When do the charges 4 and −5 bind the state (0,2,0)?

An electron in ℝ³ has H = −½Δ − 4/r_A + 5/r_B in atomic units, with A and B fixed R apart. In ξ = (r_A+r_B)/R and η = (r_B−r_A)/R, that state has axial angular momentum m = 0, no node in ξ and 2 nodes in η. We enclose the critical distance R* beyond which its energy E is negative.

Bounds are rounded outwards (lower ones down, upper ones up). Gaps and percentages come from the printed bounds, and the last table's shares are rounded down.

Far apart it is A's n = 3 parabolic state with n₁ = 0 and n₂ = 2, and E ≈ −8/9 + 5/R + 45/(4R²), whose first two terms cancel at R = 5.625. By scaling, a level once bound stays so as R grows. At zero energy, 2r_Ar_B·H splits into X = −∂(ξ²−1)∂ + Rξ and Y = −∂(1−η²)∂ − 9Rη. The state is bound exactly when X's lowest eigenvalue α and Y's third β have α + β < 0.
Put κ² = 2R and x = κ(ξ−1). Expand in Laguerre functions, f = e^(−x/2) Σ cₖLₖ(x). X is the diagonal κ(2k+1) + κ²/2 + ¼, plus D†D with D = x d/dx + ½. D†D is a sum of squares, Σ ¼[k·cₖ₋₁ − (k+1)cₖ₊₁]². On series Σ (2l+1)uₗPₗ(η) of Legendre polynomials, Y has the form Σ [(2l+1)(l²+l−9R)uₗ² + 9R(l+1)(uₗ−uₗ₊₁)²]. Dropping squares lowers every eigenvalue, setting coefficients to zero raises it, and the negative pivots of Gaussian elimination count a form's negative eigenvalues. Forms are shown rounded, but their pivots come from the exact ones.

Take κ = 3.7, so R = 6.845, and drop the squares that reach k ≥ 2 or l ≥ 10. X − 10 leaves a tail ≥ 15.5 and
0.795c₀² + 8.195c₁² + 0.25c₁²,
with the pivots 0.795 (c₀), 8.45 (c₁), so α ≥ 10. Y + 10 leaves a tail ≥ 58.3 and this matrix:
l | diagonal | to l+1 | pivot
0 | 10 | −61.61 | 10.0
1 | 36 | −123.2 | −344
2 | 80 | −184.8 | 124
3 | 154 | −246.4 | −121
4 | 270 | −308.0 | 772
5 | 440 | −369.6 | 317
6 | 676 | −431.2 | 245
7 | 990 | −492.8 | 231
8 | 1394 | −554.4 | 343
9 | 1284 | – | 389
With 2 negative pivots, β ≥ −10, so R* ≥ 6.845.

Take κ = 3.9, so R = 7.605, and zero the coefficients with k ≥ 2 or l ≥ 10. X − 13 leaves the form
−1.245c₀² + 6.555c₁² + 0.25c₁² + 0.25c₀² + 0.25(2c₁)²,
with the pivots −0.995 (c₀), 7.81 (c₁), so α < 13. Y + 13 leaves this matrix:
l | diagonal | to l+1 | pivot
0 | 13 | −68.45 | 13.0
1 | 45 | −136.9 | −315
2 | 95 | −205.3 | 154
3 | 175 | −273.8 | −98.0
4 | 297 | −342.2 | 1062
5 | 473 | −410.7 | 363
6 | 715 | −479.1 | 250
7 | 1035 | −547.6 | 117
8 | 1445 | −616.0 | −1124
9 | 1957 | – | 2295
With 3 negative pivots, β < −13, so R* < 7.605.

With R tuned, longer cuts close in on R*:
Laguerre terms | Legendre terms | R* ≥ | R* < | gap/R* | time
2 | 4 | 2.82 | none | – | 6 ms
2 | 6 | 5.7 | 17.2 | 160% | 7 ms
2 | 8 | 6.55 | 7.45 | 13% | 8 ms
2 | 10 | 7.084 | 7.174 | 1.3% | 8 ms
3 | 12 | 7.16505 | 7.16567 | 0.0087% | 10 ms
4 | 12 | 7.16505 | 7.16567 | 0.0087% | 10 ms
6 | 12 | 7.16552 | 7.16563 | 0.0015% | 10 ms
6 | 14 | 7.1656006 | 7.1656093 | 0.00012% | 20 ms
9 | 14 | 7.16560814 | 7.16560827 | 1.8×10⁻⁶% | 20 ms
The estimate 5.625 was 22% too small.

Past 7.17, separation at E < 0 encloses the energy:
R | E | share of −8/9, at least | large-R series
7.9 | [−0.0828, −0.0827] | 9.3% | −0.0757
9.3 | [−0.217, −0.216] | 24% | −0.221
11 | [−0.335, −0.334] | 37% | −0.341
14 | [−0.470, −0.469] | 52% | −0.474
21 | [−0.624, −0.623] | 70% | −0.625
36 | [−0.741, −0.740] | 83% | −0.741